7 repelling beads joined by 9 springs

Classical beads a to g move in three dimensions. Each of the springs ab, ag, bc, be, bf, bg, cd, de, df has the energy r²/2, and each of the 21 pairs of beads adds 1/r³, r being their distance. Springs can cross. Enclose the lowest energy E₀.

Bounds are rounded outwards (lower ones down, upper ones up), the best c down, and energies in other dimensions up. Unless stated otherwise, gaps come from the printed bounds.

For any w > 0, 1/r³ ≥ m(w) − wr²/2 with m = (5/2)(w/3)^(3/5), and equality at w = 3/r⁵. Giving each pair a weight w leaves Σ m(w) plus a quadratic form in the positions, with the matrix Ω = L − L(w), where L is the springs' graph Laplacian and L(w) that of the weights. So Ω ⪰ 0 proves E₀ ≥ Σ m(w).

Equal weights. The degrees are 2, 5, 2, 3, 2, 2, 2, and det(λ − L) = λ(λ − 2)²(λ − 3)(λ³ − 11λ² + 33λ − 21). Its lowest nonzero root, 0.8674, must cover the eigenvalue 7w of L(w), so w = 0.1239 (rounded down) and E₀ ≥ 7.75.

Paths. There are 9, 10, 2 pairs at graph distances D = 1, 2, 3. Try w = c/D⁵. By Cauchy–Schwarz a pair's r² is at most D times the sum of r² along a shortest path, so it loads each spring there by c/D⁴, shared equally among such paths. The loads, divided by c, are
bc be bf: 1 + (10/3)/16 + (2/3)/81 = 1.2166
ab bg: 1 + 3/16 + 1/81 = 1.1998
cd de df: 1 + (4/3)/16 + (2/3)/81 = 1.0916
ag: 1
Loads up to 1 keep Ω ⪰ 0, so c ≈ 0.8220. The unrounded c gives m ≈ 1.1497, 0.1437, 0.0426 and E₀ ≥ 11.86. Testing Ω directly allows c = 0.8559, for 12.16.

Free weights. E is convex in the Gram matrix of the beads, so its minimum in 6 dimensions is easy to find, and its unrounded distances give the best w, here rounded down.
pairs | D | r | w | m | r in 3D
ab bg | 1 | 1.318 | 0.755 | 1.09254 | 1.32
ag | 1 | 1.232 | 1.05 | 1.33162 | 1.23
bc be bf | 1 | 1.362 | 0.639 | 0.98848 | 1.36–1.37
cd de df | 1 | 1.302 | 0.801 | 1.13200 | 1.30
ac ae af cg eg fg | 2 | 2.377 | 0.0395 | 0.18605 | 2.14–2.65
bd | 2 | 1.670 | 0.231 | 0.53683 | 1.68
ce cf ef | 2 | 1.797 | 0.16 | 0.43066 | 1.78–1.81
ad dg | 3 | 2.900 | 0.0146 | 0.10240 | 2.91–2.93
Ω has the diagonal 0.062, 1.342, 0.161, 0.337, 0.161, 0.161, 0.062, and exact elimination finds only the positive pivots 0.06, 0.372, 0.02, 0.004, 0.0008, 0.0007. So E₀ ≥ 13.028. Weights of 14 digits (<0.01 s) give 13.037, and with the best of 150 descents in 3D,
13.037 ≤ E₀ ≤ 13.059.

Relative to the upper bound, the gap is 41% with equal weights, 9.2% with paths, 6.9% with the best c and 0.17% with free weights. The relaxed optimum spans 4 dimensions (numerically), with Σx² = 7.27, 1.61, 1.61, 0.759 along its principal axes. The trial has Σx² = 7.39, 2.32, 1.64. Of the gap, from unrounded values, 0.8% is the quadratic form Ω, and the tangents lose 99.2%, led by the rows of ac (95.9%) and ce (1.1%). The best energies found in 1D (22.374) and in 2D (14.325) obey the same bound.